A band-filling lower bound for the Hubbard model on the star lattice at n = 1

Spin-½ electrons move on an infinite two-dimensional lattice with sites A, B, C, D, E and F in each cell. Each cell's bonds, with the far end's cell offset in brackets, are of two types:
  α (in triangles): A–B, A–C, B–C, D–E, D–F, E–F
  β (between triangles): A–D, E–B(1,0), F–C(0,1)
Each site has three bonds.

  H = −Σ_bonds t T_ij + Σ_sites U d_i,

with T_ij = Σ_σ (c†_iσ c_jσ + h.c.), n_i = n_i↑ + n_i↓ and d_i = n_i↑ n_i↓. Here t = 1 and U = 4. There is n = 1 electron per site, and e is the ground-state energy per site. How well does Pauli's principle for the Hubbard operators bound e?

Bounds are rounded outwards (lower ones down, upper ones up). Gaps and percentages come from the printed numbers.

All sites are equivalent, so a ground state averaged over lattice symmetries and spin rotations has ⟨n_iσ⟩ = 1/2. Split c_σ into ξ_σ = c_σ(1 − n_−σ) and η_σ = c_σ n_−σ. Their mean anticommutators are 1/2 and 1/2, with no cross term. On a site Σ_σ η†η = 2d and ξ†η = 0, so for any μ and λ, H − μN is a quadratic form in (ξ, η). Each level ε of the hopping matrix gives it the block [[ε − μ, ε − λ], [ε − λ, ε − μ + 2]]. Since 0 ≤ A†A ≤ {A, A†} for any sum A of these operators, the matching block of occupations lies between 0 and diag(1/2, 1/2). Its least energy f is the sum of the negative eigenvalues of that diagonal matrix times the form's block. They solve E² − τE + D = 0, with τ the product's trace and D its determinant. With both spins,
  e ≥ μ + 2 avg f(ε),
where avg is the mean over the levels.

At wave vector k the levels solve ε⁶ − 9ε⁴ + 4ε³ + (18 − 2 cos k₁ − 2 cos k₂ − 2 cos(k₁ − k₂))ε² − (12 − 4 cos k₁ − 4 cos k₂ − 4 cos(k₁ − k₂))ε = 0. Let w sum the products of t over the walks of j steps from A to each site. By j:
    1: 1 on B, C, D. Σw² = 3.
    2: 3 on A; 1 on E(−1,0), F(0,−1), B, C, E, F. Σw² = 15.
    3: 5 on B, C, D; 2 on A; 1 on D(−1,0), E(−1,0), F(−1,0), D(0,−1), E(0,−1), F(0,−1), E, F, C(0,1), B(1,0). Σw² = 89.
    4: 15 on A; 8 on B, C; 7 on E(−1,0), F(0,−1), E, F; 4 on D; 2 on D(−1,0), F(−1,0), D(0,−1), E(0,−1); 1 on A(−1,0), C(−1,1), A(0,−1), A(0,1), B(0,1), C(0,1), B(1,−1), A(1,0), B(1,0), C(1,0). Σw² = 591.
    5: 30 on B, C; 29 on D; 20 on A; 12 on 4 sites; 10 on 4 sites; 9 on C(0,1), B(1,0); 2 on 8 sites; 1 on 12 sites. Σw² = 4223.
    6: 89 on A; 62 on B, C; 50 on 4 sites; 44 on D; 24 on 4 sites; 16 on C(0,1), B(1,0); 12 on 8 sites; 3 on 8 sites; 2 on 6 sites; 1 on 12 sites. Σw² = 31621.
The moment M_j = avg ε^j is (−1)^j w at the start, and M_2j = Σw². These and longer walks give M_1 = 0, M_2 = 3, M_3 = −2, M_4 = 15, M_5 = −20, M_6 = 89, M_7 = −168 and M_8 = 591.

A site's |t| add up to 3, so x = ε/3 lies in [−1, 1], and any polynomial p(x) ≤ f there gives a bound. It suffices that p ≤ 0, p ≤ τ and p² − τp + D ≥ 0, which exact root isolation confirms. The mean of x^j is M_j/3^j.
  μ = 0.9, λ = 0: τ = ε + 0.1, D = 0.05ε − 0.2475, p = −1.124x² + 1.5x − 0.576, and 0.9 + 2(−0.576 − 1.124 × 1/3) gives e ≥ −1.0014.
  μ = 1.1, λ = 0.2: τ = ε − 0.1, D = 0.05ε − 0.2575, p = 0.504x⁴ − 0.103x³ − 1.529x² + 1.698x − 0.607, and 1.1 + 2(−0.607 − 1.529 × 1/3 − 0.103 × (−2/27) + 0.504 × 5/27) gives e ≥ −0.9315.
  μ = 1.1, λ = 0.2: τ = ε − 0.1, D = 0.05ε − 0.2575, p = −0.769x⁶ + 0.103x⁵ + 1.573x⁴ − 0.263x³ − 1.915x² + 1.743x − 0.571, and 1.1 + 2(−0.571 − 1.915 × 1/3 − 0.263 × (−2/27) + 1.573 × 5/27 + 0.103 × (−20/243) − 0.769 × 89/729) gives e ≥ −0.9019.
For the last, with each entry rounded from its exact value:
ε | τ | D | roots | f | p
−3 | −3.100 | −0.408 | −3.226, 0.126 | −3.226 | −3.265
−2.25 | −2.350 | −0.370 | −2.498, 0.148 | −2.498 | −2.508
−1.5 | −1.600 | −0.333 | −1.786, 0.186 | −1.786 | −1.805
−0.75 | −0.850 | −0.295 | −1.115, 0.265 | −1.115 | −1.116
0 | −0.100 | −0.258 | −0.560, 0.460 | −0.560 | −0.571
0.75 | 0.650 | −0.220 | −0.246, 0.896 | −0.246 | −0.253
1.5 | 1.400 | −0.183 | −0.120, 1.520 | −0.120 | −0.122
2.25 | 2.150 | −0.145 | −0.065, 2.215 | −0.065 | −0.067
3 | 2.900 | −0.108 | −0.037, 2.937 | −0.037 | −0.099

Upper bounds come from trial states. Uncorrelated sites, filled at random so as to minimize just the on-site terms, have energy 0. A Hartree–Fock state (local spins up to 0.35, hardly any net spin) gives e ≤ −0.5827. Separate strips holding 17/18 of the bonds, in matrix-product states of bond dimension 120, give e ≤ −0.6620. A gap is the distance from a lower bound to −0.6620, relative to the energy 0.6620 gained over the uncorrelated sites.

Higher degrees use longer walks:
highest degree allowed | μ | λ | lower bound | gap | seconds
2 | 0.9 | 0 | −1.0014 | 51% | 0.2
4 | 1.1 | 0.2 | −0.9315 | 41% | 0.3
6 | 1.1 | 0.2 | −0.9019 | 36% | 0.2
8 | 1.28 | 0.28 | −0.8881 | 34% | 0.2
12 | 1.11 | 0.26 | −0.8856 | 34% | 0.3
16 | 1.24 | 0.26 | −0.8855 | 34% | 0.8
24 | 1.27 | 0.26 | −0.8855 | 34% | 2

Bounding the two parts of H separately gives −1.4851 for the free band (at degree 24) and 0 for the on-site term, a gap of 124%. The table's last row closes 73% of that. With λ = μ, so that no multiple of ξ†η = 0 is added to H − μ Σ c†c, degree 24 gives −1.1490 in place of −0.8855.

Anderson's bound instead spreads one cell of H − μN over equivalent terms of an operator h on the sites A00 B00 C00 D00 E00 F00, numbered from 1, and takes its lowest level over all particle numbers. Sites are named by position, so B10 is site B of cell (1,0). The best weights, at μ = 2.2, round to
  h = −5.11(T_12 + T_13 + T_45 + T_46)/4 − 0.89(T_23 + T_56)/2 − 3 T_14 + 21.14(d_1 + d_4)/2 + 2.86(d_2 + d_3 + d_5 + d_6)/4 − 10.5(n_1 + n_4)/2 − 2.7(n_2 + n_3 + n_5 + n_6)/4.
With 0, 1, 2, … electrons the lowest levels are about 0.00, −8.68, −14.53, −16.31, −17.97, −18.09, −18.138, −18.092, −17.72, −17.24, −16.77, −11.08, −2.40. The proved minimum gives e ≥ [−18.1381 + 2.2 × 6]/6 ≥ −0.8231. A separate certificate, not shown, has less rounded coefficients, and its own minimum over all particle numbers gives −0.8224.
Below, n varies, and new upper bounds are from mean-field states.
n | separate parts | degree 24 | cluster | upper bound
1/4 | −0.6919 | −0.6860 | −0.7164 | −0.6296
1/2 | −1.2347 | −1.1497 | −1.1432 | −0.9815
3/4 | −1.4943 | −1.2027 | −1.2207 | −0.9371
1 | −1.4851 | −0.8855 | −0.8224 | −0.6620
The cluster beats the degree-24 bound at n = 1/2 and 1.

Result: −0.8224 ≤ e ≤ −0.6620, a gap of 24%. The lower bound comes from the separate certificate for the cluster. The best mean-field energy found, −0.5827, is too high by 0.0793 to 0.2397.